Band bottom of a hexagonal array of quantum dots with space group P6₁22

A particle in the infinite continuum has H = −∇²/(4π²) + V. The cell is spanned by two unit vectors 120° apart and a perpendicular one of length 0.8. With centres in fractional coordinates, V = −8 in balls of radius 0.15 centred at (0, 0.35, 1/3), (0, 0.65, 5/6), (0.35, 0, 0), (0.35, 0.35, 1/6), (0.65, 0, 1/2) and (0.65, 0.65, 2/3); and V = 0 elsewhere. Bound its least energy E₀.

Bounds are rounded outwards (lower ones down, upper ones up), and each term in a sum's upper bound is rounded up. Percentage widths come from the printed numbers.

The balls fill f = 6×(4π/3)×0.15³/(0.8×√3/2) ≈ 0.1224315 of the cell. So ⟨V⟩ ≈ −0.9795, its variance is σ² ≈ 6.876, and −8 ≤ E₀ ≤ −0.97. Wave vectors are listed in the reciprocal basis, so exp(2πi G·r) is periodic for integers G = (h, j, l), and |G|² = (4/3)[h² + hj + j² + 1.171875l²]. The ground state is periodic, and every wave but the constant has kinetic energy t = |G|² ≥ 4/3. Temple's bound fails, since 4/3 − 8 doesn't exceed ⟨V⟩. Capping all those t at 4/3 lowers H to 4/3 + V minus 4/3 times the projector on the constant. So E is a lower bound if 4/3 + V − E is positive, with harmonic mean at least 4/3. At E = −6.86 that mean is 1/(0.1224315/(4/3 − 1.14) + 0.8775685/(4/3 + 6.86)) ≈ 1.351.

The Fourier coefficients are V(G) = V f F S, where F = 3(sin x − x cos x)/x³ at x = 2π|G| × radius, and S is the mean of exp(−2πi G·r) over the centres. Let w sum |V(G)|² over a set of equivalent G, so that by Parseval the w total σ². Among the first shells, it vanishes for (0, 0, 1) and (0, 0, 2). Off the constant, H ≥ t − 8, so by the Schur complement any E below −20/3 with Σ w/(t − 8 − E) ≤ ⟨V⟩ − E is a lower bound. Try E = −6.68, with F and w calculated from unrounded values:

G | count | t | x | F | S | w | w/(t − 1.32) ≤
(1, 0, 0) | 6 | 4/3 | 1.09 | 0.886 | −0.059 | 0.01549 | 1.162
(1, 0, 1) | 12 | 139/48 | 1.60 | 0.765 | −0.234 − 0.405i | 1.471 | 0.934
(1, 1, 0) | 6 | 4 | 1.88 | 0.687 | −0.495 | 0.6651 | 0.249
(2, 0, 0) | 6 | 16/3 | 2.18 | 0.600 | 0.127 | 0.0336 | 0.009
(1, 1, 1) | 12 | 5.5625 | 2.22 | 0.586 | 0.041 + 0.024i | 0.00885 | 0.003
(2, 0, 1) | 12 | 331/48 | 2.47 | 0.507 | 0.275 + 0.476i | 0.8932 | 0.161

The remaining 3.789, or 55% of σ², has t ≥ 91/12 and adds at most 0.605. The total, 3.123, is under ⟨V⟩ − E ≥ 5.700, so E₀ ≥ −6.68, which beats −6.86.

In real space, cut out a ball of radius 0.187 around each dot, with a free (Neumann) wall, which can only lower the energy. These don't overlap, and H ≥ 0 between them. At E = −4.79 the radial solution sin(qr)/r has q ≈ 11.26, no node, and u′/u ≈ −8.00 at r = 0.15. The outer solution, with decay rate 13.75 and no slope at the wall, has the lower value −8.01 there. Joined, they make a positive u with Hu ≥ Eu, so E₀ ≥ −4.79, which is better than −6.68.

Now keep all waves below t = Λ, and write [g] for a function's matrix in them. Schur's bound subtracts ([V²] − [V]²)/(Λ − 8 − E) from [V]. Capping the kinetic energy at Λ replaces [V] by [1/(Λ + V − E)]⁻¹ − Λ + E, since a positive g is at least [1/g]⁻¹. Either way, E is a lower bound if t plus that matrix has no eigenvalue below E.

waves | Λ | Ritz (upper) | Schur | capped | width/(⟨V⟩ − E₀) | time
1 | 4/3 | −0.97 | −7.70 | −6.86 | 287% | 8 ms
21 | 4 | −1.53 | −6.60 | −5.01 | 170% | 10 ms
47 | 6.90 | −1.81 | −5.21 | −3.98 | 106% | 19 ms
149 | 14.1 | −2.86 | −3.56 | −3.31 | 22% | 87 ms
393 | 26.9 | −3.00 | −3.17 | −3.15 | 7.3% | 0.8 s
977 | 148/3 | −3.030 | −3.088 | −3.082 | 2.5% | 11 s

So −3.082 ≤ E₀ ≤ −3.030. The table's percentages take ⟨V⟩ − E₀ as 2.0505. From 149 waves on, the width falls about as Λ^−1.7. The Ritz state has kinetic energy 2.3, and 67% of its weight in the balls, which fill 12%.

Second-order perturbation theory has Σw/t ≈ 0.012 + 0.508 + 0.166 + 0.006 + 0.002 + 0.130, plus at most 0.500. Its energy, in [−2.31, −1.80], is provably too high.

At other strengths:

V scaled by | ⟨V⟩ | capped, one wave | E₀ from 393 waves
−1 | 0.98 | 0.14 | [0.441, 0.464]
0.25 | −0.24 | −1.00 | [−0.332, −0.326]
1 | −0.98 | −6.86 | [−3.15, −3.00]
4 | −3.92 | −30.84 | [−24.80, −23.97]